Lowest energy at 8 flux quanta per cell in a square lattice with plane group p4gm

A spinless charge in the infinite plane has H = (−i∇ − A)² + V, with

V = −0.6 C₁ + 0.4 C₂
C₁ = cos x cos y
C₂ = sin 2x sin y − sin x sin 2y

Lengths are in units of a/2π and energies of (2πħ/a)²/2m, for a square of side a. Reciprocal vectors G = (h, j) have integer entries, and |G|² = h² + j². The field B = curl A is uniform, and B times the cell's area is 2π × 8. Bound the bottom E₀ of the spectrum.

Bounds are rounded outwards (lower ones down, upper ones up) unless marked ≈, and the factors exp(−X/2) and √(1 − exp(−X)) below are rounded up. Percentages come from the printed numbers.

The cell's area is 4π², so B ≈ 1.2732395, and without V the Landau levels are (2n + 1)B. Term by term V ≥ −(0.6×1 + 0.4×2) = −1.4, and subdividing the cell proves V ≥ v = −0.601. Hence E₀ ≥ B + v ≥ 0.672. By the diamagnetic inequality, E₀ is also at least its value with no field, which plane waves put above −0.058. To mix the two, let K = (−i∇ − A)² ≥ B and write H = 0.9K + (0.1K + V). The bracket is at least the bottom of −0.1∇² + V, which plane waves put above −0.294. So E₀ ≥ 0.9B − 0.294 ≥ 0.851, better than either.

Let P project on the lowest Landau level. It turns a wave exp(iG·r) into exp(−X/2) times a unitary, with X = |G|²/2B. These are the waves of V and V²:

wave | G² | sum of coefficients' sizes ≤ | X | exp(−X/2) ≤
C₁ | 2 | 1 | 0.785 | 0.676
C₂ | 5 | 2 | 1.963 | 0.375
C₃ = cos 2x + cos 2y | 4 | 2 | 1.571 | 0.456
C₄ = cos 2x cos 2y | 8 | 1 | 3.142 | 0.208
C₅ = cos 3x cos y + cos x cos 3y | 10 | 2 | 3.93 | 0.141
C₆ = sin 3x sin 2y − sin 2x sin 3y | 13 | 2 | 5.11 | 0.078
C₇ = cos 4x + cos 4y | 16 | 2 | 6.28 | 0.044
C₈ = cos 3x cos 3y | 18 | 1 | 7.07 | 0.030
C₉ = cos 4x cos 2y + cos 2x cos 4y | 20 | 2 | 7.85 | 0.020

So ‖PVP‖ ≤ 0.6×0.676 + 0.8×0.375 = 0.7056. Each wave leaks out of the level with amplitude √(1 − exp(−X)), so the squared coupling to higher levels is at most (0.6×0.738 + 0.8×0.928)² ≤ 1.405. It's also at most ‖PV²P‖, and
V² = 0.17 − 0.08 C₁ + 0.12 C₂ + 0.05 C₃ + 0.09 C₄ + 0.08 C₅ − 0.12 C₆ − 0.04 C₇ − 0.08 C₈ + 0.04 C₉
makes that at most 0.17 + 0.08×0.676 + 0.24×0.375 + 0.1×0.456 + 0.09×0.208 + 0.16×0.141 + 0.24×0.078 + 0.08×0.044 + 0.08×0.03 + 0.08×0.02 ≤ 0.428. The two blocks of H are at least B − 0.7056 ≥ 0.5676 and 3B + v ≥ 3.2187. The 2×2 matrix with that diagonal and squared coupling 0.428 gives E₀ ≥ 0.414, which is no improvement. From above, the level's Gaussian state damps each wave by exp(−X). Centred at (0, 0)π, where C₁ ≈ 1.00 and C₂ ≈ 0, it gives E₀ ≤ 1.000.

The unitaries for (1, 0) and (0, 1) commute up to exp(±2πi × 1/8), so they reduce to 8×8 clock and shift matrices, times phases exp(iθ₁) and exp(iθ₂). Now let P keep N levels. At each θ, Ritz's method gives an upper bound. Any E < (2N + 1)B + v is a lower one if no eigenvalue falls below it on subtracting [PV²P − (PVP)²]/[(2N + 1)B + v − E] (Schur). The best state's energy is stationary in θ, so a grid of half-spacing δ misses it by at most ½Σ|V(G)|(|h| + |j|)²δ² ≈ 4.80δ², an allowance that the lower bounds include.

N | (2N + 1)B + v | E₀ ≥ | E₀ ≤ | width/(B − E₀) | allowance for θ | time
1 | 3.22 | 0.930 | 0.953 | 7.0% | 0.00025 | 0.5 s
2 | 5.77 | 0.9404 | 0.9486 | 2.5% | 2.8×10⁻⁵ | 0.7 s
4 | 10.86 | 0.9428 | 0.9444 | 0.48% | 2.8×10⁻⁵ | 1.3 s
8 | 21.04 | 0.943074 | 0.943109 | 0.011% | 2.8×10⁻⁵ | 4.3 s

So 0.943074 ≤ E₀ ≤ 0.943109, and the lattice lowers the energy by between 0.330130 and 0.330166. The lowest level's upper bound alone finds 97% of the proved 0.330130. At other fields:

flux quanta | B | E₀ | B − E₀
0 | 0 | [−0.058, −0.057] | [0.057, 0.058]
4 | 0.6366 | [0.393, 0.395] | [0.241, 0.244]
8 | 1.2732395 | [0.943074, 0.943109] | [0.330130, 0.330166]
16 | 2.5465 | [2.125, 2.127] | [0.419, 0.422]